The mixture A₂₀B in a one-dimensional trap, with contact forces

20 bosons A of mass 4 and one particle B of mass 3 move in ℝ, each with p²/2m + ½mx² (ħ = ω = 1). A pair at distance r has V = 0.05δ(r) for AA and V = 0.1δ(r) for AB. E is the ground-state energy.

Bounds, including those on the pairs' levels, are rounded outwards (lower ones down, upper ones up). The gap and its percentage come from the printed numbers.

The total mass is 80 + 3 = 83. Post's identity makes H − 1/2 a sum of pair terms ½wp² + ½kr² + V, with k = mm′/83 and w = (m + m′)²/(83mm′). For gδ(r) the lowest level is η√(wk), where 2Γ(¾ − η/2)/Γ(¼ − η/2) = −γ and γ = g/(w³k)^¼.
pair | number | k | w | √(wk) | γ | η | level ≥
AA | 190 | 16/83 | 4/83 | 0.09639 | 0.7336 | 0.8153 | 0.0785
AB | 20 | 12/83 | 49/996 | 0.08434 | 1.5525 | 1.0135 | 0.0854
So E ≥ 0.5 + 190 × 0.0785 + 20 × 0.0854 = 17.1230.

The internal kinetic energy of A₂₀ can be reshared, since any normalized mix of pᵢ − P/N, pⱼ − P′/N′ and two species' relative momentum is conjugate to r, with P and P′ their total momenta. A share s from N bosons of total mass M gives like pairs w = 4s/M, and n unlike pairs √w = Σ√(s(N − 1)²/Mn) + √((M + M′)²/83MM′n). A gives 0.948 (was 80/83) to AA and 0.052 (was 3/83) to AB (10 ms to optimize).
pair | w, rounded down | √(wk) | γ | η | level ≥
AA | 0.948 × 1/20 ≥ 0.047400 | 0.09559 | 0.74281 | 0.8183 | 0.0782
AB | [√(0.052 × 361/1600) + √(83/4800)]² ≥ 0.057510 | 0.09118 | 1.3809 | 0.9807 | 0.0894
Now E ≥ 0.5 + 190 × 0.0782 + 20 × 0.0894 = 17.1460.

From above take exp(−½Σar²), with a = 0.14 for AA and 0.072 for AB. A pair has ⟨r²⟩ = (1/2)R and ⟨δ⟩ = 1/√(πR), where R is its resistance in a network of conductances a. Modes within A have stiffness 20 × 0.14 + 1 × 0.072 = 2.872. Energies are rounded up.
pair | R | (1/4)a(1/m + 1/m′) | (1/4)kR | ⟨V⟩ | all such pairs
AA | 2/2.872 ≈ 0.6964 | 0.01750 | 0.03357 | 0.03381 | 16.12720
AB | (19/20)/2.872 + 1/1.440 ≈ 1.0252 | 0.01050 | 0.03706 | 0.05573 | 2.06580
With the centre of mass, E ≤ 18.6930.

So 17.1460 ≤ E ≤ 18.6930. The gap 1.5470 is 21% of the trial state's Σ|⟨V⟩| = 7.54, and resharing gained little. Gaussians of the unrounded widths overshoot the reshared levels by totals of 1.1773 for AA and 0.3483 for AB, leaving 0.0214 for the trial state's extra kinetic energy and rounding.

Changing only AB gives:
V for AB | A's share to AB | Post | reshared | upper
−0.1δ(r) | 0.18 | 13.529 | 14.324 | 15.968
0.05δ(r) | 0.037 | 16.811 | 16.815 | 18.105
0.2δ(r) | 0.08 | 17.433 | 17.507 | 19.708